A donor in a parabolic wire

The confinement has ω_x = 0.2 and ω_y = 0.2. In effective atomic units and without spin, H = ½p² + 0.02x² + 0.02y² − 1/r. Enclose E, the lowest level with L_z = m = 2 and odd parity under z → −z, in the 3D continuum.

Bounds, including intermediate ones, are rounded outwards (lower ones down, upper ones up), and each ε up to which W ≥ 0 is proved is rounded down. Gaps and percentages come from the printed numbers.

Expanded, H = H₀ − 1/r with H₀ = ½p² + 0.02ρ², where ρ² = x² + y². Its transverse frequency is 0.2. Its spectrum in the sector starts at E₀ = 3·0.2 = 0.6.

Dropping the harmonic terms leaves the Coulomb level n = 4, so E ≥ −1/32. The tangent 0.02ρ² ≥ 0.3845 − 1.84875/ρ² turns |m| = 2 into 0.55 and n into 2.55, so E ≥ 0.3076. Giving 0.145p² to the attraction puts its level n = 4 at −0.03125/0.29. Then H₀ − 0.145p² starts at 0.6·√0.71 ≥ 0.5055. Together, E ≥ 0.3977. From above, the trial function r³ e^(−λr) with nℓ = 4f has ⟨H⟩ = 0.5λ² − 0.25λ + 0.3/λ², and λ = 0.95 gives E ≤ 0.5462.

To prove E ≥ ε, show that H − ε has no negative eigenvalue. For a share t of the kinetic energy, write H − ε = [t(p² + λ²)/2 − 1/r] + W. The bracket is diagonal in the Sturmians, which are Coulomb functions with the common exponent λ and ⟨1/r⟩ = 1. Its entries are tλn − 1, with n = radial nodes + ℓ + 1, so only the first few are negative. If W ≥ 0, then W ≥ WP(PWP)⁻¹PW for any projector P (Aronszajn), and with P on a few Sturmians that leaves a finite matrix. For one function φ, with w = ⟨s, Wφ⟩ on each Sturmian s, the determinant changes sign, so that one negative eigenvalue is lifted, if ⟨φ, Wφ⟩ + Σw²/(tλn − 1) < 0. Sturmians left out of a table have w = 0.

Take t = 0.22, λ = 1 and ε = 0.419. Then H₀ − 0.11p² starts at 0.6·√0.78 ≥ 0.52990. That is at least ε + tλ²/2 = 0.529, so W ≥ 0. For the single Sturmian φ with nℓ = 4f,
  Wφ = [3.12/r − 0.919 + 0.02ρ²]φ.
The table has each operator's element between s and φ at λ = 1. By scaling, w is their sum with the weights −0.919 and 0.02, plus 3.12 for s = φ.
s (nℓ) | overlap | ρ² | w | tλn − 1 | w²/(tλn − 1)
4f | 4 | 60 | 0.6440 | −0.12 | −3.456
5f | −√2 | −45√2 | 0.02687 | 0.1 | 0.007220
6f | 0 | 30 | 0.6000 | 0.32 | 1.125
6h | 0 | −12√5 | −0.5367 | 0.32 | 0.9001
7f | 0 | −√30 | −0.1095 | 0.54 | 0.02220
7h | 0 | 2√15 | 0.1549 | 0.54 | 0.04443
The last column and ⟨φ, Wφ⟩ = 0.6440 add up to −0.71 < 0. That lifts the bracket's only negative entry, so E ≥ 0.419.

Now P takes all Sturmians with n ≤ N. The upper bound is Rayleigh–Ritz's in the same shells, with its own λ, and both are checked in interval arithmetic.
N | functions | λ | t | lower | upper | gap/binding | seconds, given λ
4 | 1 | 1 | 0.22 | 0.419 | 0.547 | 0.94 | 0.01
5 | 2 | 1.3 | 0.15 | 0.426 | 0.525 | 0.72 | 0.01
6 | 4 | 1.1 | 0.17 | 0.442 | 0.485 | 0.31 | 0.01
8 | 9 | 1.1 | 0.16 | 0.453 | 0.4696 | 0.12 | 0.01
10 | 16 | 1.1 | 0.154 | 0.4585 | 0.4655 | 0.051 | 0.01
13 | 30 | 1.1 | 0.15 | 0.46237 | 0.46388 | 0.011 | 0.01
17 | 56 | 1.5 | 0.095 | 0.46313 | 0.463337 | 0.0015 | 0.01
23 | 110 | 1.5 | 0.095 | 0.4632684 | 0.4632767 | 6.1e-5 | 0.03
31 | 210 | 1.5 | 0.095 | 0.46327441 | 0.46327455 | 1.0e-6 | 0.08
The binding energy obeys 0.13672545 ≤ E₀ − E ≤ 0.13672559, and relative gaps use its lower end. The earlier lower bounds fall short of the best upper one by 362% (free atom), 114% (tangent), 48% (shared kinetic energy) and 32% (one-function projection). For a host like InP (mass 0.08, permittivity 12.5) the energy unit is 13.9 meV, so this level lies about 1.90 meV below E₀.

Keeping only the lowest angular momenta, at N = 23 and the same λ, with t searched afresh:
max ℓ | its weight in ψ at N = 31 (uncertified) | lower | upper
3 | 0.7163 | 0.424 | 0.518
5 | 0.2114 | 0.447 | 0.479
7 | 0.0541 | 0.4568 | 0.4683
9 | 0.0136 | 0.4610 | 0.4650
11 | 0.0034 | 0.46246 | 0.46384

At N = 23 and λ = 1.5, a small t leaves more Sturmians with tλn < 1, and a large t makes W ≥ 0 fail sooner:
t | 1/(tλ) | W ≥ 0 is proved up to ε = | lower
0.01 | 66.7 | 0.5857 | none found
0.02 | 33.3 | 0.5714 | none found
0.05 | 13.3 | 0.5285 | 0.463234
0.095 | 7.02 | 0.4639 | 0.4632684
0.19 | 3.51 | 0.3262 | 0.326

The best Ritz function's moments (uncertified), with the first trial's in brackets, are ⟨1/r⟩ ≈ 0.188 (0.237), ⟨ρ²⟩ ≈ 13.9 (16.6) and ⟨z²⟩ ≈ 24.5 (8.31).

Other levels, bounded the same way:
sector | level | lower | upper | level − E ≥ | ≤
m = 0, even in z | 1 | −0.46461 | −0.46460 | −0.92789 | −0.92787
m = 0, odd in z | 1 | −0.01428 | −0.01425 | −0.47756 | −0.47752
m = 1, even in z | 1 | 0.07864 | 0.07865 | −0.38464 | −0.38462

Varying a factor on the confining frequencies:
factor | E₀ | binding at least | at most
0.3 | 0.18 | 0.09254 | 0.09255
0.7 | 0.42 | 0.12211 | 0.12212
1 | 0.6 | 0.13672 | 0.13673
1.4 | 0.84 | 0.15167 | 0.15168